Completing the square for Li₃H₃¹¹⁺ as a 3-pointed star

Nuclei 1–3 (charge 3) are at height z = 0, 0.36 from the z axis, at azimuths 0°, 120° and 240°; nuclei 4–6 (charge 1) are at height z = 0, 0.6 from the z axis, at azimuths 60°, 180° and 300°. They are held fixed. An electron in ℝ³, at distances r₁, …, r₆ from them, has H = −½Δ − 3/r₁ − 3/r₂ − 3/r₃ − 1/r₄ − 1/r₅ − 1/r₆ in atomic units. We bound its ground energy E from below by an inequality that holds point by point.

Bounds are rounded outwards (lower ones down, upper ones up), and the proved floor on W also leaves a small margin. Gaps, and the percentages of them closed, come from the printed numbers.

For any real vector field F, ‖∇ψ + Fψ‖² ≥ 0 shows that E is at least the infimum of W = V + ½div F − ½|F|², V being H's potential. With unit vectors uᵢ pointing away from the nuclei, div uᵢ = 2/rᵢ. So F = 3u₁ + 3u₂ + 3u₃ + u₄ + u₅ + u₆ cancels V exactly, but reaches |F| = 12 far away and proves only E ≥ −72.

The point group D₃h makes the sites within {1–3} and {4–6} equivalent. The distances are
site | to 1 | to 2 | to 3 | to 4 | to 5 | to 6
1 | 0 | 0.624 | 0.624 | 0.523 | 0.96 | 0.523
4 | 0.523 | 0.523 | 0.96 | 0 | 1.04 | 1.04

Keep those cusps but let F = Σ fᵢuᵢ weaken with tᵢ = rᵢ/(rᵢ + 0.6). Then V + ½div F = Σ [(fᵢ − Zᵢ)/rᵢ + ½uᵢ·∇fᵢ], Zᵢ being the charges. Tuning the coefficients, and then searching among round ones nearby, gives
f₁ = 3 − 6t₁ − 0.5t₁² + 6.5t₁(t₂+t₃) + 2t₁(t₄+t₆) + 3.5t₁t₅,
f₄ = 1 − 2t₄ − 11t₄² + 1.5t₄(t₁+t₂) − 4t₄t₃ − t₄(t₅+t₆),
and the others by symmetry. Far away every t is 1, so Σ fᵢ = 3×17 + 3×(−15) = 6 and W = −18. At some nearer points, in floating point, with W from the two rounded columns before it:
point | all tᵢ | all fᵢ | V + ½div F | ½F² | W
centroid | 0.38 0.38 0.38 0.50 0.50 0.50 | 3.91 3.91 3.91 −3.44 −3.44 −3.44 | −21.091 | 0.000 | −21.091
midway 1–4 | 0.30 0.46 0.56 0.30 0.62 0.57 | 4.33 4.48 4.19 −1.31 −4.76 −4.47 | −16.200 | 4.880 | −21.080
midway 1–2 | 0.34 0.34 0.47 0.41 0.54 0.54 | 4.00 4.00 3.86 −2.49 −3.90 −3.90 | −20.252 | 0.566 | −20.818
midway 1–5 | 0.44 0.35 0.35 0.53 0.44 0.53 | 3.86 3.95 3.95 −3.72 −2.86 −3.72 | −20.748 | 0.149 | −20.897
midway 4–5 | 0.49 0.09 0.49 0.46 0.46 0.60 | 3.62 3.39 3.62 −3.29 −3.29 −4.06 | −19.574 | 0.938 | −20.512
At a nucleus W stays finite, but can depend on the direction of approach: −21.03 ± 0.54 at 1 and −18.20 ± 1.22 at 4. The lowest value that a search finds is −21.750, at the distances 0.44, 0.44, 0.78, 0.31, 0.89, 0.89 from the nuclei. Points prove nothing between them, so interval arithmetic covers space, up to symmetry, with about 300000 boxes, and proves W ≥ −21.76 in all of them and beyond. Hence E ≥ −21.76.

W is concave in the coefficients, so tuning them is a convex problem. The proved floors below come from unrounded coefficients, tuned with a penalty on their size and a margin far away to spare boxes; the last column is the optimum without those, on sample points and uncertified. If ten million boxes give no proof, the penalty is raised, and the table counts only the last try. Gaps are measured from the top of −21.0573 ≤ E ≤ −21.0500, which 19 Sturmian shells give in 1.8 s.
terms in fᵢ | coefficients | E ≥ | gap/(−E) | boxes | time | optimum
tᵢ | 2 | −31.2 | 48% | 2000 | 0.4 s | −31.0
up to tᵢ² | 4 | −25.5 | 21% | 100000 | 0.4 s | −25.4
up to tᵢ⁴ | 8 | −24 | 14% | 300000 | 0.7 s | −23.3
up to tᵢ², tᵢtⱼ | 10 | −21.38 | 1.6% | 1000000 | 5.0 s | −21.35
up to tᵢ³, tᵢtⱼ | 12 | −21.2 | 0.71% | 3000000 | 11 s | −21.19
up to tᵢ⁴, tᵢtⱼ, tᵢ²tⱼ, tᵢtⱼ² | 26 | −21.131 | 0.38% | 6000000 | 26 s | −21.085

From the optimum −25.4, two more powers of tᵢ close 48% of the gap, and the products tᵢtⱼ instead close 93%. Leaving out one product and its symmetric partners lowers the optimum −21.35 to −21.50 for t₁t₄ (0.523 apart) and −21.44 for t₄t₅ (1.04 apart), but widens the fourth row's optimal gap by under a fifth for t₁t₂ (0.624 apart) or t₁t₅ (0.96 apart).